Ranking eight arrangements of LiHeH₂⁵⁺ at R = 1.25 bohr

Two electrons move in the continuum around fixed charges Z = 3, 2, 1 and 1. In atomic units Ĥ is the sum of h = −∇²/2 − ΣZ/r for each electron and the Coulomb energies among the electrons and among the centres. With R = 1.25, the shapes are:
(a) Li, H(1) and H(2) form an equilateral triangle, at a distance R from He at its centre (C2v, in the yz plane)
(b) He, H(1) and H(2) form an equilateral triangle, at a distance R from Li at its centre (C2v, in the yz plane)
(c) Li, H(1), He and H(2) go round a square of side R (C2v, in the yz plane)
(d) Li, He, H(1) and H(2) go round a square of side R (Cs)
(e) Li, He, H(1) and H(2) form a regular tetrahedron of edge R (Cs)
(f) H(1), Li, H(2) and He go round a rhombus of side R, whose angle at H(1) is 60° (C2v, in the yz plane)
(g) He, Li, H(1) and H(2) go round a rhombus of side R, whose angle at He is 60° (Cs)
(h) Li, H(1), He and H(2) go round a rhombus of side R, whose angle at Li is 60° (C2v, in the yz plane)
How are their lowest singlets and triplets ordered?

Bounds are rounded outwards (lower ones down, upper ones up). Widths come from the printed bounds.

Each shape's own Coulomb energy, and certified bounds on its lowest one-electron levels, are:

shape | centres' energy | lower bounds on the levels of h
(a) | 2·2/1.25 + 6/1.25 + 1/2.165 + 2·3/2.165 ≈ 11.233 | 1a₁ −7.180, 2a₁ −5.549, 1b₂ −3.741
(b) | 2·3/1.25 + 6/1.25 + 1/2.165 + 2·2/2.165 ≈ 11.909 | 1a₁ −7.737, 2a₁ −5.069, 1b₂ −4.015
(c) | 2·2/1.25 + 2·3/1.25 + 1/1.7678 + 6/1.7678 ≈ 11.960 | 1a₁ −7.316, 2a₁ −5.420, 1b₂ −4.117
(d) | 1/1.25 + 2/1.25 + 3/1.25 + 6/1.25 + 2/1.768 + 3/1.768 ≈ 12.428 | 1a′ −7.584, 2a′ −5.454, 3a′ −4.371
(e) | 1/1.25 + 2·2/1.25 + 2·3/1.25 + 6/1.25 = 13.6 | 1a′ −7.869, 2a′ −5.695, 3a′ −4.427
(f) | 2·2/1.25 + 2·3/1.25 + 6/1.25 + 1/2.165 ≈ 13.262 | 1a₁ −7.840, 2a₁ −5.632, 1b₂ −4.411
(g) | 1/1.25 + 2/1.25 + 2·3/1.25 + 6/1.25 + 2/2.165 ≈ 12.924 | 1a′ −7.800, 2a′ −5.393, 3a′ −4.467
(h) | 1/1.25 + 2·2/1.25 + 2·3/1.25 + 6/2.165 ≈ 11.571 | 1a₁ −7.111, 2a₁ −5.308, 3a₁ −3.855

The electrons' repulsion is positive, so filling those levels gives a lower bound, called bare. Bazley's bound restores part of the repulsion, by the Cauchy–Schwarz inequality 1/r₁₂ ≥ (Q r₁₂ Q)⁻¹ on a set Q of orbital pairs. Correlated Gaussians give the upper bound. If that lies below Bazley's bound ρ on the next level of the same symmetry (or a later one, if several are treated together), their residual, weighted by the inverse kinetic energy, gives a third lower bound (Temple and Lehmann). The lowest singlet has no node and so is totally symmetric, while for other spins the lower bounds are taken over every symmetry and Gaussians are tried in the likeliest. The leading configurations' weights are uncertified. Energies below include the centres' own, unrounded. Each enclosure's width is divided by the difference between the table's highest and lowest upper bounds, and braces group overlapping enclosures.

singlet | lowest found | bare | Bazley | best enclosure | width
(a) | ¹A₁ (1a₁)² 90% | −3.127 | −1.742 | [−1.6383225, −1.6382597] | 0.0049%
(b) | ¹A₁ (1a₁)² 96% | −3.565 | −1.999 | [−1.8609004, −1.8608592] | 0.0032%
(c) | ¹A₁ (1a₁)² 91% | −2.673 | −1.188 | [−1.0780888, −1.0780080] | 0.0063%
(d) | ¹A′ (1a′)² 94% | −2.740 | −1.268 | [−1.160333, −1.160129] | 0.016%
(e) | ¹A′ (1a′)² 94% | −2.138 | −0.687 | [−0.5751892, −0.5751036] | 0.0067%
(f) | ¹A₁ (1a₁)² 94% | −2.419 | −0.942 | [−0.8358681, −0.8358128] | 0.0043%
(g) | ¹A′ (1a′)² 95% | −2.677 | −1.175 | [−1.056293, −1.056114] | 0.014%
(h) | ¹A₁ (1a₁)² 90% | −2.651 | −1.181 | [−1.0582670, −1.0581728] | 0.0073%

So (b) < (a) < (d) < (c) < (h) < (g) < (f) < (e), with (b) the lowest of these by at least 0.2225367. Of 28 comparisons with the upper bounds, the bare bounds settle 0, Bazley's 22 and the best 28. Without the centres' energy the order is (e) < (f) < (g) < (b) < (d) < (c) < (a) < (h).

triplet | lowest found | bare | Bazley | best enclosure | width
(a) | ³A₁ 1a₁ 2a₁ over 99% | −1.496 | −0.756 | [−0.7284092, −0.7283692] | 0.0025%
(b) | ³A₁ 1a₁ 2a₁ over 99% | −0.897 | −0.115 | [−0.0934055, −0.0933165] | 0.0056%
(c) | ³A₁ 1a₁ 2a₁ 99% | −0.777 | −0.123 | [−0.1116203, −0.1115596] | 0.0038%
(d) | ³A′ 1a′ 2a′ over 99% | −0.610 | 0.163 | [0.175556, 0.175962] | 0.026%
(e) | ³A′ 1a′ 2a′ over 99% | 0.036 | 0.838 | [0.860202, 0.860391] | 0.012%
(f) | ³A₁ 1a₁ 2a₁ over 99% | −0.211 | 0.589 | [0.6074232, 0.6075158] | 0.0058%
(g) | ³A′ 1a′ 2a′ over 99% | −0.270 | 0.521 | [0.534891, 0.535405] | 0.032%
(h) | ³A₁ 1a₁ 2a₁ 98% | −0.848 | −0.258 | [−0.2434231, −0.2433516] | 0.0045%

So (a) < (h) < (c) < (b) < (d) < (g) < (f) < (e), with (a) the lowest of these by at least 0.4849461. Of 28 comparisons with the upper bounds, the bare bounds settle 8, Bazley's 27 and the best 28. Without the centres' energy the order is (e) < (f) < (g) < (d) < (c) < (b) < (a) < (h).